Frustrated O(3) quantum rotors on the kagome lattice

Each site of the infinite kagome lattice (corner-sharing triangles) has a unit vector n with 3 components, whose squared angular momentum L² has levels l(l + 1). A site has 4 neighbours.
H = ½ Σ L_i² + 3 Σ_⟨ij⟩ n_i·n_j.
Bound the ground-state energy per site, e.

Bounds are rounded outwards (lower ones down, upper ones up). Gaps come from the printed bounds.

Write the coupling as −6n·γn, where the matrix γ has −1/4 on bonds. Since (Σ n)² ≥ 0 on each triangle, −1 ≤ γ ≤ 1/2, and dropping L² gives e ≥ −3. Next give each bond the share |γ_ij| of its ends' kinetic energy. Its ground state is rotation invariant, and there it is |γ_ij| times the pendulum L² − 12 cos θ, with cos θ = −n_i·n_j, which is tridiagonal on the zonal harmonics C_l, since cos θ C_l = ((l + 1)C_(l+1) + l C_(l−1))/(2l + 1). Its off-diagonal entries are negative, so putting any positive numbers in place of the C_l bounds it by the least ratio of a row's value to its C_l. Successive ratios C_l/C_(l−1) = 0.635, 0.415, 0.282, 0.202, 0.176, 1, 1, … give at least −7.624. The shares add up to ½ per site, so e ≥ −3.812.

Completing a square gives L_i² ≥ div F_i − F_i² for any tangent field F_i. For a matrix B = b(γ), let F_i be the part of (Bn)_i tangent to the sphere, and s = n_i·(Bn)_i. Then L_i² ≥ 2(B_ii − s) + s² − (Bn)_i², and s² − 2s ≥ −1. What is left of H is a quadratic form in unit vectors, which its extreme eigenvalue bounds, so
e ≥ tr b − 1/2 − ½ max(b² + 12γ),
with the trace taken per site and the maximum over −1 ≤ γ ≤ 1/2. Closed walks give tr γ² = 4/4² = 1/4, tr γ³ = −4/4³ = −1/16, tr γ⁴ = 28/4⁴, tr γ⁵ = −60/4⁵ and tr γ⁶ = 264/4⁶, while tr γ = 0.
b = 1.91 − 2.39γ has tr b = 1.91 and b² + 12γ = 3.6481 + 2.8702γ + 5.7121γ² ≤ 6.512, so e ≥ −1.846.
b = 2.35 − 2.93γ − 1.21γ² has tr b = 2.0475 and b² + 12γ = 5.5225 − 1.771γ + 2.8979γ² + 7.0906γ³ + 1.4641γ⁴ ≤ 6.34, so e ≥ −1.623.
b = 2.47 − 2.71γ − 1.85γ² − 0.94γ³ has tr b = 2.06625 and b² + 12γ = 6.1009 − 1.3874γ − 1.7949γ² + 5.3834γ³ + 8.5173γ⁴ + 3.478γ⁵ + 0.8836γ⁶ ≤ 6.287, so e ≥ −1.578.
The spherical model's b = √(6.212 − 12γ) has tr b ≥ 2.0726 by Gauss quadrature, so e ≥ −1.534.

From above, independent rotors with |ψ|² = exp(κ cos θ), about axes that sum to zero on each triangle, have ⟨cos θ⟩ = m(κ) = coth κ − 1/κ and energy ¼κm − 3m². At κ = 4.3, m = 0.7678 and e ≤ −0.943. Let |ψ|² be the distribution of the directions of Gaussian vectors, each component with covariance R = (6 + 0.45 − 12γ)^(−1/2). Their correlation ρ ≤ −0.29976 across bonds gives ⟨n_i·n_j⟩ = (8/(3π))ρ ₂F₁(½, ½; 5/2; ρ²) ≤ −0.25679. The kinetic energy is ⅛ of the Fisher information under rotations, which forgetting the lengths can't raise. So it is at most ¾(R_ii (R⁻¹)_ii − 1) ≤ 0.49373, and e ≤ 0.49373 − 6 × 0.25679 ≤ −1.047.

The table collects the lower bounds, by the degree of b. Gaps to −1.047 are relative to the best trial state's |e|, 1.047.
method | e ≥ | gap | seconds
single bonds | −3.812 | 264% | –
degree 1 | −1.846 | 76% | 0.005
degree 2 | −1.623 | 55% | 0.008
degree 3 | −1.578 | 51% | 0.01
degree 5 | −1.543 | 47% | 0.02
degree 8 | −1.536 | 47% | 0.09
square root | −1.534 | 47% | 0.09
So −1.534 ≤ e ≤ −1.047. Second-order perturbation theory gives −(2 × 9)/6 ≈ −3.000, below the proved floor.

With N components, the coupling scaled as N(N − 1), and the better lower bound's gap relative to the size of the upper bound:
N | factor | e ≥ (bonds) | e ≥ (square root) | e ≤ | state | gap
2 | 1/3 | −1.327 | −0.562 | −0.352 | product | 60%
5 | 10/3 | −12.32 | −4.79 | −3.82 | Gaussian | 25%
9 | 12 | −43.46 | −16.51 | −14.60 | Gaussian | 13%
16 | 40 | −143.38 | −53.84 | −50.28 | Gaussian | 7.1%
32 | 496/3 | −589.00 | −219.50 | −212.18 | Gaussian | 3.4%